A bulk donor with Weyl spin–orbit coupling, in a Zeeman field

In effective atomic units, H = ½p² + 0.6σ·p − 0.2σ_z − 1/r, with Pauli matrices σ. Enclose E, the lowest level with J_z = L_z + σ_z/2 = 1/2, in the 3D continuum.

Bounds are rounded outwards (lower ones down, upper ones up). Gaps and percentages come from the printed numbers.

Without the attraction, H₀ has the lowest band ½p² − √((0.6p_x)² + (0.6p_y)² + (0.6p_z − 0.2)²). At its minimum the spin lies along the field, and the energy is E₀ = −0.6²/2 − 0.2 = −0.38.

Absorbing the coupling into a matrix gauge field costs at most (0.36 + 0.36 + 0.36)/2, so the diamagnetic inequality gives E ≥ −0.5 − 0.54 − 0.2 = −1.24. Giving 0.31p² to the attraction puts its lowest level in this sector, n = 1, at −0.5/0.62. Then the band of H₀ − 0.31p² starts at −0.6²/0.76 − 0.2 = −64/95. Together, E ≥ −1.4802. From above, the trial function e^(−λr) with nℓ, m, spin = 1s, 0, ↑ has ⟨H⟩ = 0.5λ² − λ − 0.2, and λ = 1 gives E ≤ −0.7.

To prove E ≥ ε, show that H − ε has no negative eigenvalue. For a share t of the kinetic energy, write H − ε = [t(p² + λ²)/2 − 1/r] + W. The bracket is diagonal in the Sturmians, which are Coulomb functions with the common exponent λ and ⟨1/r⟩ = 1, here times i^ℓ. Its entries are tλn − 1, with n = radial nodes + ℓ + 1, so only the first few are negative. If W ≥ 0, then W ≥ WP(PWP)⁻¹PW for any projector P (Aronszajn), and with P on a few Sturmians that leaves a finite matrix. For one function φ, with w = ⟨s, Wφ⟩ on each Sturmian s, the determinant changes sign, so that one negative eigenvalue is lifted, if ⟨φ, Wφ⟩ + Σw²/(tλn − 1) < 0. Sturmians left out of a table have w = 0.

Take t = 0.59, λ = 1.3 and ε = −1.16. Then the band of H₀ − 0.295p² starts at −0.6²/0.82 − 0.2 = −131/205. That is at least ε + tλ²/2 = −0.66145, so W ≥ 0. For the single Sturmian φ with nℓ, m, spin = 1s, 0, ↑,
  Wφ = [0.533/r + 0.315 + 0.6σ·p − 0.2σ_z]φ.
The table has each operator's element between s and φ at λ = 1. By scaling, w is their sum with the weights 0.315/1.3 ≈ 0.24231, 0.6 and −0.2/1.3 ≈ −0.15385, plus 0.533 for s = φ.
s (nℓ, m, spin) | overlap | σ·p | σ_z | w | tλn − 1 | w²/(tλn − 1)
1s, 0, ↑ | 1 | 0 | 1 | 0.6215 | −0.233 | −1.658
2s, 0, ↑ | −√2/2 | 0 | −√2/2 | −0.06255 | 0.534 | 0.007327
2p, 1, ↓ | 0 | −1 | 0 | −0.6000 | 0.534 | 0.6742
2p, 0, ↑ | 0 | √2/2 | 0 | 0.4243 | 0.534 | 0.3371
The last column and ⟨φ, Wφ⟩ = 0.6215 add up to −0.018 < 0. That lifts the bracket's only negative entry, so E ≥ −1.16.

A mixture φ = Σ c·s does better, at t = 0.53, λ = 1.3 and ε = −1.051. Then the band of H₀ − 0.265p² starts at −0.6²/0.94 − 0.2 = −137/235. That covers ε + tλ²/2 = −0.60315. With ⟨X⟩ for ⟨s, Xφ⟩ at λ = 1.3,
  w = ⟨s, Wφ⟩ = 0.611·n·c + 0.206⟨1⟩ + 0.6⟨σ·p⟩ − 0.2⟨σ_z⟩.
s (nℓ, m, spin) | c | ⟨1⟩ | ⟨σ·p⟩ | ⟨σ_z⟩ | w | tλn − 1 | w²/(tλn − 1)
1s, 0, ↑ | 4 | 3.0769 | −1.7071 | 3.0769 | 1.4382 | −0.311 | −6.6509
2s, 0, ↑ | 0 | −2.1757 | 0 | −2.1757 | −0.013054 | 0.378 | 4.51e-4
2p, 1, ↓ | 1 | 1.53846 | −4.00000 | −1.53846 | −0.55339 | 0.378 | 0.81016
2p, 0, ↑ | −1 | −1.53846 | 2.82843 | −1.53846 | 0.46583 | 0.378 | 0.57407
3s, 0, ↑ | 0 | 0 | 0.98560 | 0 | 0.59136 | 1.067 | 0.32775
3p, 1, ↓ | 0 | −0.76923 | 0 | 0.76923 | −0.31231 | 1.067 | 0.091413
3p, 0, ↑ | 0 | 0.76923 | 0 | 0.76923 | 0.0046154 | 1.067 | 2.00e-5
3d, 1, ↓ | 0 | 0 | 0.41421 | 0 | 0.24853 | 1.067 | 0.057889
3d, 0, ↑ | 0 | 0 | −0.33820 | 0 | −0.20292 | 1.067 | 0.0386
Here Σ cw = 4.734 and the last column sums to −4.751. Their total is negative, so E ≥ −1.051.

Now P takes all Sturmians with n ≤ N. The upper bound is Rayleigh–Ritz's in the same shells, with its own λ, and both are checked in interval arithmetic.
N | functions | λ | t | lower | upper | gap/binding | seconds, given λ
1 | 1 | 1.4 | 0.55 | −1.15 | −0.70 | 0.69 | 0.009
2 | 4 | 1.4 | 0.49 | −1.046 | −1.021 | 0.038 | 0.009
3 | 9 | 1.2 | 0.57 | −1.03658 | −1.0341 | 0.0038 | 0.009
5 | 25 | 1.2 | 0.57 | −1.0356395 | −1.035621 | 2.8e-5 | 0.01
7 | 49 | 1.5 | 0.45 | −1.03563279 | −1.03563268 | 1.7e-7 | 0.01
The binding energy obeys 0.65563268 ≤ E₀ − E ≤ 0.65563279, and relative gaps use its lower end. The earlier lower bounds fall short of the best upper one by 31% (diamagnetic inequality), 68% (shared kinetic energy), 19% (one-function projection) and 2.3% (mixture).

Perturbation theory from −1/2 adds −0.2 at first order, and −0.54 (ℓ = 1) at second order. Its total, −1.240, is below the best lower bound by 31% of the binding energy.

Keeping only the lowest angular momenta, at N = 5 and the same λ, with t searched afresh:
max ℓ | its weight in ψ at N = 7 (uncertified) | lower | upper
0 | 0.7524 | −1.16 | −0.69
1 | 0.2440 | −1.0375 | −1.0324
2 | 0.0035 | −1.035653 | −1.035590
3 | 3.1e-5 | −1.0356396 | −1.035621

The best Ritz function's moments (uncertified), with the first trial's in brackets, are ⟨1/r⟩ ≈ 1.15 (1.00), ⟨r⟩ ≈ 1.26 (1.50), ⟨σ·p⟩ ≈ −1.01 (0) and ⟨σ_z⟩ ≈ 0.788 (1.00).

Varying the Zeeman field:
Zeeman field | E₀ | binding at least | at most
0 | −0.18 | 0.71343 | 0.71345
0.1 | −0.28 | 0.68013 | 0.68016
0.2 | −0.38 | 0.65563 | 0.65564
0.4 | −0.58 | 0.62222 | 0.62225
0.8 | −0.98 | 0.58557 | 0.58561

The sector's lowest level of H + gσ_z is concave in g, and its slope is the mean ⟨σ_z⟩. So the chords between lower bounds at ±g and E ≤ −1.03563268 enclose that mean.
g | lower at g | lower at −g | mean ≥ | ≤
0.06 | −0.98948722 | −1.08384999 | 0.769 | 0.804
0.006 | −1.03091696 | −1.04036923 | 0.7859 | 0.7895
0.0006 | −1.03516028 | −1.03610552 | 0.78733 | 0.78807